Stretching zero-point energy of trichlorosilane

Consider the 4 bonds of trichlorosilane (SMILES Cl[SiH](Cl)Cl), leaving out all other motion: 1, 2 and 3 are Si–Cl (2.058 Å, a = 1.53 Å⁻¹); 4 is Si–H (1.474 Å, a = 1.49 Å⁻¹). With Δrᵢ a bond's extension and aᵢ its Morse parameter, let xᵢ = aᵢΔrᵢ ∈ ℝ, pᵢ = −i∂/∂xᵢ and yᵢ = 1 − exp(−xᵢ). Wilson's kinetic matrix and B3LYP/def2-SVP force constants, rounded and without couplings under 0.4%, give symmetric matrices g and f. In cm⁻¹, H = p·gp + y·fy, with

p·gp = 2.54(p₁² + p₂² + p₃²) + 38.5p₄² − 0.94(p₁p₂ + p₁p₃ + p₂p₃) − 0.92(p₁p₄ + p₂p₄ + p₃p₄),
y·fy = 32600(y₁² + y₂² + y₃²) + 34700y₄² + 3000(y₁y₂ + y₁y₃ + y₂y₃) + 560(y₁y₄ + y₂y₄ + y₃y₄).

Bound its lowest eigenvalue E. All claims are about this model, not about experiment.

Bounds, including any figure marked "at least", are rounded outwards (lower ones down, upper ones up); within lower bounds, ε and d·η/2 are rounded up, and the bonds' energies down, while the full N is shrunk slightly. The percentages below come from the printed numbers.

Uncoupled, each bond would be a Morse oscillator with energy √(gᵢᵢfᵢᵢ) − gᵢᵢ/4, in all 3·287.122 + 1146.208 = 2007.574. Since |2gᵢⱼpᵢpⱼ| ≤ ε(gᵢᵢpᵢ² + gⱼⱼpⱼ²) for ε = |gᵢⱼ|/√(gᵢᵢgⱼⱼ), and likewise for f, paying for the cross terms leaves the shares (0.581, 0.581, 0.581, 0.859) of the gᵢᵢ and (0.897, 0.897, 0.897, 0.973) of the fᵢᵢ. So E ≥ 3·207.36 + 1048.42 = 1670.5, and with one quantum in bond 1 the next level is at least 2083.02.

Completing a square with any vector field F(x) gives p·gp ≥ div F − F·g⁻¹F. Take F = N(y − η) for a matrix N with diagonal d, so that div F = Σdᵢ(1 − yᵢ), and put η = f⁻¹d/2. What remains is a quadratic form, and

E ≥ tr N − d·η/2 whenever f − Nᵀg⁻¹N ⪰ 0.

For N = diag(224.9, 224.9, 224.9, 1113.9) that matrix has the pivots 10800, 9580, 7260, 10.3, and E ≥ 1788.6 − 9.93. The choice N = √(gf) makes the matrix vanish. Its trace is half the sum of the harmonic frequencies 474.8, 611.9, 611.9, 2311.5, which before their rounding is at least 2005.095. It has d = (283.16, 283.16, 283.16, 1155.61) and η = (0.00385, 0.00385, 0.00385, 0.0166), whose unrounded values give d·η/2 ≤ 11.202. A rounded version that passes the test exactly is N = [283.15, −22.8, −22.8, −11.14; −22.8, 283.15, −22.8, −11.14; −22.8, −22.8, 283.15, −11.14; −4.02, −4.02, −4.02, 1155.57], which gives 1993.819.

From above, take the product of exp(−bᵢ(1 − mᵢ)xᵢ + bᵢyᵢ), with b = (113.3, 113.3, 113.3, 30.02) and means ⟨y⟩ = m = (0.00391, 0.00391, 0.00391, 0.0166). Its energy is 998.28 (kinetic) + 998.26 (variances) + 11.30 (m·fm). Ritz's method multiplies it by polynomials in y. Each distance below is to the best opposite bound, 1993.9171 or 1993.9185, relative to the anharmonic correction 11.202.

method | bound | distance | time
N diagonal | ≥ 1778.67 | 1920% | 20 ms
N full (16 entries) | ≥ 1993.893 | 0.23% | 7 ms
degree 0 (1 function) | ≤ 2007.9 | 125% | 30 ms
degree 2 (15 functions) | ≤ 1994.36 | 4.0% | 30 ms
degree 4 (70 functions) | ≤ 1993.934 | 0.15% | 40 ms
degree 6 (210 functions) | ≤ 1993.9190 | 0.017% | 60 ms
degree 8 (495 functions) | ≤ 1993.9185 | 0.012% | 40 ms

Temple's inequality, with the variance 0.1084 at degree 8 and the next level's bound 2083.02, gives E ≥ 1993.9171. That beats the full N. So 1993.9171 ≤ E ≤ 1993.9185 for trichlorosilane, and the uncoupled value is too high by at least 13.

Forcing some entries of N to zero, and maximizing its trace again, shows what the 2 kinds of pair with the largest |NᵢⱼNⱼᵢ| are worth; the loss is the fall in the lower bound. Couplings are relative to the geometric mean of the diagonal, and the correlation of the y's is the Ritz state's.

pairs | bonds | in g | in f | correlation | loss
(1,2) (1,3) (2,3) | Si–Cl, Si–Cl | −0.185 | 0.046 | −0.120 | 140
(1,4) (2,4) (3,4) | Si–Cl, Si–H | −0.047 | 0.008 | −0.022 | 47

For other masses, recalculate the full N, and the Ritz value at degree 8 with b and m adapted to the new g. A deuteron on bond 4 makes g₄₄ = 19.95 and 1673.782 ≤ E ≤ 1673.809.

Gaps and ratios use the printed bounds unless stated. Intermediate decimals and uncertified values are each rounded from full precision. The final lower bound is from Temple's inequality. The rounded N that is printed proves less.